Frustrating spins 1 on a singly bridged pair of tetrahedra

All 8 sites have spin s = 1. H = Σ J Sᵢ·Sⱼ over 13 bonds:
J = 1 on 1–2, 1–3, 2–4, 3–4, 4–5, 5–6, 5–7, 5–8
J = x on 1–4, 2–3, 6–7, 6–8, 7–8
As x rises from 0, bound the first point x* at which the ground state's total spin changes.

Bounds are rounded outwards (lower ones down, upper ones up), and the intercepts and slopes of the states' lines are rounded up. Percentages come from the printed bounds.

Write H = A + xB. For x ≤ 0, Lieb–Mattis applies to the sublattices {1,4,6,7,8} and {2,3,5}, of spins 5×1 = 5 and 3×1 = 3, so S = 2. Let E be the lowest energy with S = 2, and F that of the other 8 sectors. Certified diagonalization (<0.1 s) gives, at x = 0:
S | multiplets | energy ≥ | slope ⟨B⟩ ≤
0 | 91 | −8.572 | −0.043
1 | 232 | −9.538 | 1.964
2 | 280 | −10.517 | 4.969
3 | 238 | −9.633 | 4.947
4 | 154 | −7.874 | 4.938
5 | 76 | −5.184 | 4.923
The 3 sectors left out have energy ≥ −1.632.

Split B into solvable pieces, with S(…) summing spins:
  0.5 S(6,7,8)² ≥ 0
  S₁·S₄ ≥ −1×(1 + 1) = −2
  S₂·S₃ ≥ −1×(1 + 1) = −2
Subtract the squares' s(s+1) terms, 1.5×2 = 3. So B ≥ −2 − 2 − 3 = −7. By Weyl, F ≥ −9.633 − 7x while E's state at x = 0 gives E ≤ −10.516 + 4.969x, so x* ≥ 0.883/11.969 ≥ 0.0737.

E and F are concave, so they lie above their chords and below their states' lines ⟨A⟩ + x⟨B⟩. The spin holds while one of E's lines is under F's chords, and has changed once one of F's lines is under E's chords. A coarse scan first finds the spin changed at x = 0.5, so start there.
x = 0.5: E ≥ −8.037 with line −10.51 + 4.948x, and F ≥ −8.6 (S = 0) with line −8.564 − 0.069x.
  −10.51 + 4.948x minus F's chord is −0.877 at 0 and 0.564 at 0.5, so x* ≥ 0.5×0.877/1.441 ≥ 0.304.
  −8.564 − 0.069x minus E's chord is 1.953 at 0 and −0.5615 at 0.5, so x* ≤ 0.5×1.953/2.5145 ≤ 0.389.
x = 0.35: E ≥ −8.78 with line −10.513 + 4.956x, and F ≥ −8.853 (S = 1) with line −9.534 + 1.951x.
  −10.513 + 4.956x minus F's chord is −0.88 at 0 and 0.0746 at 0.35, so x* ≥ 0.35×0.88/0.9546 ≥ 0.3226.
  −9.534 + 1.951x minus E's chord is 0.983 at 0 and −0.07115 at 0.35, so x* ≤ 0.35×0.983/1.05415 ≤ 0.3264.
x = 0.325: E ≥ −8.9033 with line −10.5142 + 4.9571x, and F ≥ −8.9008 (S = 1) with line −9.535 + 1.9516x.
  [0, 0.325] is safe: at worst, at 0.325, −8.903 < −8.901.
  −10.5142 + 4.9571x minus F's chord is −0.0023425 at 0.325 and 0.073785 at 0.35, so x* ≥ 0.325 + 0.025×0.0023425/0.0761275 ≥ 0.3257.
  −9.535 + 1.9516x minus E's chord is 0.00257 at 0.325 and −0.07194 at 0.35, so x* ≤ 0.325 + 0.025×0.00257/0.07451 ≤ 0.3259.

So 0.3257 ≤ x* ≤ 0.3259. The width is 0.061% of the lower end, and Weyl's bound reached 23% of that end. To first order in x, S = 1 would cross at (−9.538 + 10.517)/(4.969 − 1.964) ≈ 0.326. Classical spins start to cant near 0.333. Further diagonalization finds a ground state with S = 1 at x = 0.327; S = 0 at x = 0.5, 1 and 1.5; S = 1 at x = 2, 3, 5 and 10.